Two electrons in He₃⁴⁺, with neighbouring nuclei 0.6 bohr apart

Nuclei of charges 2, 2 and 2 are fixed at the corners of an equilateral triangle of side 0.6 bohr. In atomic units and in the continuum, an electron has h = −∇²/2 − Σ Zₖ/rₖ. Bound the lowest level E of H = h₁ + h₂ + 1/r₁₂.

Final and intermediate bounds are rounded outwards (lower ones down, upper ones up). Gaps come from the printed bounds.

1. The united atom. Sharing the kinetic energy and the repulsion as 1/3, 1/3, 1/3 makes H an average of ions of charge 6. Their bare ground state has ⟨r₁₂⟩ = 35/96, so Bazley's projection gives E ≥ −36 + min(96/35, 27/2) = −1164/35 ≥ −33.26.

2. The two lowest levels e₁ and e₂ of h. With K = (κ² − ∇²)/2, each 1/rₖ is K/κ on e^(−κrₖ) and at most K/(2κ) on its K-orthogonal complement (Coulomb Sturmians). In K's inner product their normalized overlap is S = (1 + κd)e^(−κd) at distance d. So h's nth level is at least −κ²/2 if Σ Zₖ + λₙ ≤ 2κ, where λₙ is the nth largest eigenvalue of SₖₗZₗ.
At κ = 4.50, S is at most 0.2487 (d = 0.6), and λ₁ is at most the largest row sum:
nuclei 1, 2 and 3: 2 + 4·0.2487 ≤ 2.995
As 6 + 2.995 ≤ 2·4.50, e₁ ≥ −4.50²/2 ≥ −10.13.
At κ = 3.65, S, rounded up by less than 0.001, is 0.358, and by interlacing λ₂ is at most the largest absolute row sum after subtracting 0.357 from every S:
nuclei 1, 2 and 3: 2·0.643 + 4·0.001 = 1.29
As 6 + 1.29 ≤ 2·3.65, e₂ ≥ −6.67. Without repulsion, E ≥ −2·10.13 = −20.26.

3. Projecting on the unknown orbital. With Δ = e₂ − e₁, the dipole sum rule limits each coordinate's variance in h's ground state to 1/(2Δ), so ⟨r₁₂⟩ ≤ √(3/Δ) for two electrons in it. Bazley's bound 2e₁ + min(√(Δ/3), Δ) rises with both levels, so their lower bounds may stand in.
E ≥ −2·10.13 + min(√(3.46/3), 3.46) ≥ −19.19.

4. A trial state. Put both electrons in (1 + s)e^(−s) at the centre of charge, with s = 4r. Its kinetic energy is (3/14)·4², its self-repulsion is (5373/12544)·4, and its potential is 4·v(s), with v = 1/s − (1/s + 19/14 + 5s/7 + s²/7)e^(−2s).
Charge 6 at distance 0.6√(1/3): s ≤ 1.3857 and v ≥ 0.51247.
So E ≤ (3/7)·4² − 8·(6·0.51247) + (5373/12544)·4 ≤ −16.02.

Result: −19.19 ≤ E ≤ −16.02. Relative to the trial state's total binding, 16.02, the gaps are 108% (united atom), 26.5% (no repulsion) and 19.8% (sum rule). A Gaussian basis gives e₁ ≈ −9.23 and e₂ ≈ −4.64 (uncertified), with which step 3 would give −17.22.

Second case. Nuclei of charges 2, 2 and 2 are fixed at the corners of an equilateral triangle of side 0.8 bohr.

1. The united atom. As in the last case.

2. The two lowest levels e₁ and e₂ of h.
At κ = 4.29, S is at most 0.1433 (d = 0.8), and λ₁ is at most the largest row sum:
nuclei 1, 2 and 3: 2 + 4·0.1433 ≤ 2.574
As 6 + 2.574 ≤ 2·4.29, e₁ ≥ −4.29²/2 ≥ −9.21.
At κ = 3.81, S, rounded up by less than 0.001, is 0.193, and by interlacing λ₂ is at most the largest absolute row sum after subtracting 0.192 from every S:
nuclei 1, 2 and 3: 2·0.808 + 4·0.001 = 1.62
As 6 + 1.62 ≤ 2·3.81, e₂ ≥ −7.26. Without repulsion, E ≥ −2·9.21 = −18.42.

3. Projecting on the unknown orbital.
E ≥ −2·9.21 + min(√(1.95/3), 1.95) ≥ −17.62.

4. A trial state. Put both electrons in (1 + s)e^(−s) at the centre of charge, with s = 3.4r. Its kinetic energy is (3/14)·3.4², its self-repulsion is (5373/12544)·3.4, and its potential is 3.4·v(s), with v = 1/s − (1/s + 19/14 + 5s/7 + s²/7)e^(−2s).
Charge 6 at distance 0.8√(1/3): s ≤ 1.5704 and v ≥ 0.48679.
So E ≤ (3/7)·3.4² − 6.8·(6·0.48679) + (5373/12544)·3.4 ≤ −13.45.

Result: −17.62 ≤ E ≤ −13.45. Relative to the trial state's total binding, 13.45, the gaps are 147% (united atom), 37.0% (no repulsion) and 31.0% (sum rule). A Gaussian basis gives e₁ ≈ −7.86 and e₂ ≈ −4.57 (uncertified), with which step 3 would give −14.67.